The order of the low levels of Li₂H₂⁶⁺ (line with spacings R, 3R/2 and R, R = 1.25 bohr)

Two electrons move in the continuum around fixed nuclei: Li(1), H(1), H(2) and Li(2) lie on a line in that order, with spacings R, 3R/2 and R, where R = 1.25. In atomic units Ĥ = h₁ + h₂ + 1/r₁₂, with h = −∇²/2 − 3/r_Li(1) − 1/r_H(1) − 1/r_H(2) − 3/r_Li(2). Energies omit the nuclear repulsion, 2·3/1.25 + 1/1.875 + 2·3/3.125 + 9/4.375 ≈ 9.310. The point group is D∞h, of whose rotations about the z axis only multiples of 45° are used to sort the states. Levels are numbered 1¹Σg⁺, 2¹Σg⁺, … in each sector. How much of their order can be proved?

Bounds are rounded outwards (lower ones down, upper ones up). Gaps come from the printed numbers.

The states of h below −1.87 are counted by the eigenvalues above 1 of its Birman–Schwinger kernel. Expanding that in 1540 Sturmians, with a bound on the rest, shows that eigenvalue number 17 is at most 0.978, so there are only 16: 5×σg + 3×σu + 2×πu + πg + δg. Gaussian orbitals |i⟩ approximate those, and 2×σu + πu + πg + 2×σg more allow for correlation. Bounds on their residuals prove h ≥ Σ eᵢ|i⟩⟨i| − 1.87(1 − P), where P projects on all 24. These are the main ones used below, with their radius about the centre of charge, their mean inverse distance from each kind of centre (which shows where they sit) and their e:

orbital | √⟨r²⟩ | ⟨1/r_Li(1)⟩ | ⟨1/r_H(1)⟩ | e
1σg | 2.21 | 1.60 | 0.59 | −6.334
1σu | 2.21 | 1.60 | 0.59 | −6.333
2σg | 1.36 | 0.57 | 1.00 | −3.878
2σu | 1.64 | 0.66 | 1.01 | −3.405
1πu | 2.2 | 0.50 | 0.56 | −2.868
1πg | 2.4 | 0.55 | 0.51 | −2.722
3σg | 3.0 | 0.49 | 0.44 | −2.465

Without repulsion a configuration has its bare energy, the sum of its e. A state with an electron outside P is only known to lie above −6.334 − 1.87 = −8.204, a ceiling on every bound from these orbitals. Bazley's projection restores part of the repulsion: by Cauchy–Schwarz, 1/r₁₂ is at least the operator that is (Q r₁₂ Q)⁻¹ on a set Q of configurations and 0 elsewhere, so that replacement lowers every level. Here Q holds all 576 products, and the true Ĥ in the same space gives upper bounds (11 s). Each gap is relative to the level's distance below the one-electron ion at −6.333.

level | leading configuration (uncertified) | its bare energy | lower | upper | gap
1¹Σg⁺ | (1σg)² 50% | −6.334 − 6.334 = −12.668 | −12.432 | −12.429 | 0.049%
1³Σu⁺ | 1σg 1σu over 99% | −6.334 − 6.333 = −12.667 | −12.432 | −12.429 | 0.049%
1¹Σu⁺ | 1σg 1σu 95% | −6.334 − 6.333 = −12.667 | −11.145 | −10.960 | 4.0%
2¹Σg⁺ | (1σu)² 48% | −6.333 − 6.333 = −12.666 | −11.144 | −10.960 | 4.0%
1³Σg⁺ | 1σg 2σg 89% | −6.334 − 3.878 = −10.212 | −9.785 | −9.778 | 0.20%
2³Σu⁺ | 1σu 2σg 89% | −6.333 − 3.878 = −10.211 | −9.781 | −9.773 | 0.23%
2¹Σu⁺ | 1σu 2σg 82% | −6.333 − 3.878 = −10.211 | −9.768 | −9.753 | 0.44%
3¹Σg⁺ | 1σg 2σg 82% | −6.334 − 3.878 = −10.212 | −9.764 | −9.749 | 0.44%
2³Σg⁺ | 1σu 2σu 87% | −6.333 − 3.405 = −9.738 | −9.178 | −9.152 | 0.92%
3³Σu⁺ | 1σg 2σu 87% | −6.334 − 3.405 = −9.739 | −9.177 | −9.152 | 0.89%
3¹Σu⁺ | 1σg 2σu 77% | −6.334 − 3.405 = −9.739 | −9.081 | −9.004 | 2.9%
4¹Σg⁺ | 1σu 2σu 77% | −6.333 − 3.405 = −9.738 | −9.080 | −9.003 | 2.9%
1³Πu | 1σg 1πu 67% | −6.334 − 2.868 = −9.202 | −8.888 | −8.883 | 0.20%
1¹Πg | 1σu 1πu 65% | −6.333 − 2.868 = −9.201 | −8.887 | −8.882 | 0.20%
1³Πg | 1σu 1πu 67% | −6.333 − 2.868 = −9.201 | −8.886 | −8.880 | 0.24%
1¹Πu | 1σg 1πu 66% | −6.334 − 2.868 = −9.202 | −8.885 | −8.880 | 0.20%
3³Σg⁺ | 1σg 3σg 55% | −6.334 − 2.465 = −8.799 | −8.557 | −8.550 | 0.32%
4³Σu⁺ | 1σu 3σg 55% | −6.333 − 2.465 = −8.798 | −8.555 | −8.549 | 0.27%
4¹Σu⁺ | 1σu 3σg 54% | −6.333 − 2.465 = −8.798 | −8.555 | −8.547 | 0.36%
5¹Σg⁺ | 1σg 3σg 54% | −6.334 − 2.465 = −8.799 | −8.554 | −8.547 | 0.32%
2³Πg | 1σg 1πg 59% | −6.334 − 2.722 = −9.056 | −8.493 | −8.465 | 1.3%
2³Πu | 1σu 1πg 59% | −6.333 − 2.722 = −9.055 | −8.493 | −8.465 | 1.3%

The same calculation puts every other level at −8.459 or above, so exactly 9·1 + 2·2 + 7·3 + 4·6 = 58 states lie lower, counting each level's spin and spatial degeneracy. The proved order is {1¹Σg⁺, 1³Σu⁺} < {1¹Σu⁺, 2¹Σg⁺} < {1³Σg⁺, 2³Σu⁺} < {2¹Σu⁺, 3¹Σg⁺} < {2³Σg⁺, 3³Σu⁺} < {3¹Σu⁺, 4¹Σg⁺} < {1³Πu, 1¹Πg, 1³Πg, 1¹Πu} < {3³Σg⁺, 4³Σu⁺, 4¹Σu⁺, 5¹Σg⁺} < {2³Πg, 2³Πu}, with overlapping enclosures in braces. Repulsion puts 4¹Σu⁺ below 2³Πg, although 1σu 3σg starts 0.258 above 1σg 1πg.

Separate Temple–Lehmann bounds with correlated Gaussians narrow 1¹Σg⁺ to [−12.4292214, −12.4292054], 1³Σu⁺ to [−12.42921010, −12.42920351], 1¹Σu⁺ to [−10.9768549, −10.9768351] and 2¹Σg⁺ to [−10.976886, −10.976821].

Where one configuration makes up at least half of both a triplet and a singlet of the same symmetry, the best of these enclosures test Hund's rule. The means are those of the pure configuration in each spin:

configuration | levels | ⟨r₁₂⟩ | ⟨1/r₁₂⟩ | singlet − triplet | lower level
1σg 1σu | 1³Σu⁺, 1¹Σu⁺ | 4.31, 0.740 | 0.235, 1.85 | [1.45234861, 1.45237500] | triplet
1σg 2σg | 1³Σg⁺, 3¹Σg⁺ | 2.42, 2.37 | 0.503, 0.586 | [0.014, 0.036] | triplet
1σu 2σg | 2³Σu⁺, 2¹Σu⁺ | 2.42, 2.37 | 0.505, 0.582 | [0.005, 0.028] | triplet
1σu 2σu | 2³Σg⁺, 4¹Σg⁺ | 2.48, 2.41 | 0.547, 0.673 | [0.072, 0.175] | triplet
1σg 2σu | 3³Σu⁺, 3¹Σu⁺ | 2.48, 2.40 | 0.550, 0.671 | [0.071, 0.173] | triplet
1σg 1πu | 1³Πu, 1¹Πu | 2.82, 2.76 | 0.472, 0.520 | [−0.002, 0.008] | undecided
1σu 1πu | 1³Πg, 1¹Πg | 2.81, 2.78 | 0.473, 0.518 | [−0.007, 0.004] | undecided
1σg 3σg | 3³Σg⁺, 5¹Σg⁺ | 3.31, 3.28 | 0.428, 0.487 | [−0.004, 0.010] | undecided
1σu 3σg | 4³Σu⁺, 4¹Σu⁺ | 3.31, 3.29 | 0.429, 0.486 | [−0.006, 0.008] | undecided